Ground-state phase diagram of the Ising model on the centred rectangular lattice

The infinite centred rectangular lattice consists of the integer points (x, y) with x + y even, with metric R² = x² + 2y². Each site has a spin σ = ±1, and H = Σ J σᵢσⱼ − Σ h σᵢ, counting each pair once, with couplings labelled by symmetry class.

class | R² | example | pairs per site
1 | 3 | (0,0) to (1,1) | 2
4 | 11 | (0,0) to (3,1) | 2

Bound the ground-state energy per site, E₀, for all real J₁, J₄ and h.

With spatial averages M = ⟨σ⟩ and C = ⟨σᵢσⱼ⟩, the energy per site is E = −hM + 2J₁C₁ + 2J₄C₄. An inequality that holds in every state of a small cluster can be averaged over all the cluster's symmetry images. That makes it a linear constraint on these moments in any configuration, periodic or not. Below, a, b, c, … are the values on a cluster's sites, in order, and brackets give the classes of their pairs. A star marks the image under reversal of all spins.

On the pair a (0,0), b (3,1) [in class 4], L₁ = ⟨(1−a)(1−b)⟩ = 1 − 2M + C₄ ≥ 0.
On (0,0), (1,1) [in class 1], L₂ = ⟨(1−a)(1−b)⟩ = 1 − 2M + C₁ ≥ 0.
On the parallelogram a (2,0), b (1,1), c (0,0), d (−1,1) [ab, bc, cd in class 1; da in 4], one of a = b, b = c, c = d, d ≠ a must fail. Their failure rates obey 3(1 − C₁)/2 + (1 + C₄)/2 ≥ 1, or L₃ = 2 − 3C₁ + C₄ ≥ 0.
On the parallelogram a (2,0), b (−1,1), c (0,0), d (1,1) [bc, cd, da in 1; ab in 4], one of a = b, b ≠ c, c ≠ d, d ≠ a must fail. Their failure rates obey (1 − C₄)/2 + 3(1 + C₁)/2 ≥ 1, or L₄ = 2 + 3C₁ − C₄ ≥ 0.

These and their starred images, with the obvious 1 − C₄ ≥ 0, enclose a polytope with 6 vertices, listed here up to reversal. As E is linear, its least value at a vertex bounds E₀ from below.

vertex | k with Lₖ = 0 | M | C₁ | C₄ | E
I | 1, 2, 3 | 1 | 1 | 1 | 2J₁ + 2J₄ − h
II | 1, 1*, 2, 2*, 4 | 0 | −1 | −1 | −2J₁ − 2J₄
III | 2, 4 | 1/3 | −1/3 | 1 | (6J₄ − 2J₁ − h)/3
IV | 1, 1*, 3 | 0 | 1/3 | −1 | (2J₁ − 6J₄)/3

Periodic structures realize these:
I: σ = +1 everywhere.
II: σ = −1 only where x ≡ 0 mod 2 (2-site cell).
III: σ = −1 only where x ≡ 0 mod 3 (3-site cell).
IV: σ = −1 only where x ≡ 0, 1, 2 mod 6 (6-site cell).

As all 6 are realized, the bound is always exact. A realized vertex is a ground state wherever no adjacent vertex (in brackets) is lower:
I: h ≥ 0 (I*), h ≥ 4J₁ + 4J₄ (II), h ≥ 4J₁ (III), 3h ≥ 4J₁ + 12J₄ (IV).
II: 4J₁ + 4J₄ ≥ h (I), 4J₁ + 4J₄ + h ≥ 0 (I*), 4J₁ + 12J₄ ≥ h (III), 4J₁ + 12J₄ + h ≥ 0 (III*), J₁ ≥ 0 (IV).
III: 4J₁ ≥ h (I), h ≥ 4J₁ + 12J₄ (II), h ≥ 0 (III*).
IV: 4J₁ + 12J₄ ≥ 3h (I), 4J₁ + 12J₄ + 3h ≥ 0 (I*), J₁ ≤ 0 (II).

The last table starts from the box in which each moment has its own range, and admits the Lₖ by cluster size. It counts the region's vertices and those that a structure realizes. The searches whose results were kept took under 0.01 s, with candidate clusters and inequalities already listed.

inequalities | vertices | realized | relative volume
none | 8 | 2 | 3.86
up to 2 sites | 5 | 3 | 1.29
up to 4 sites | 6 | 6 | 1.00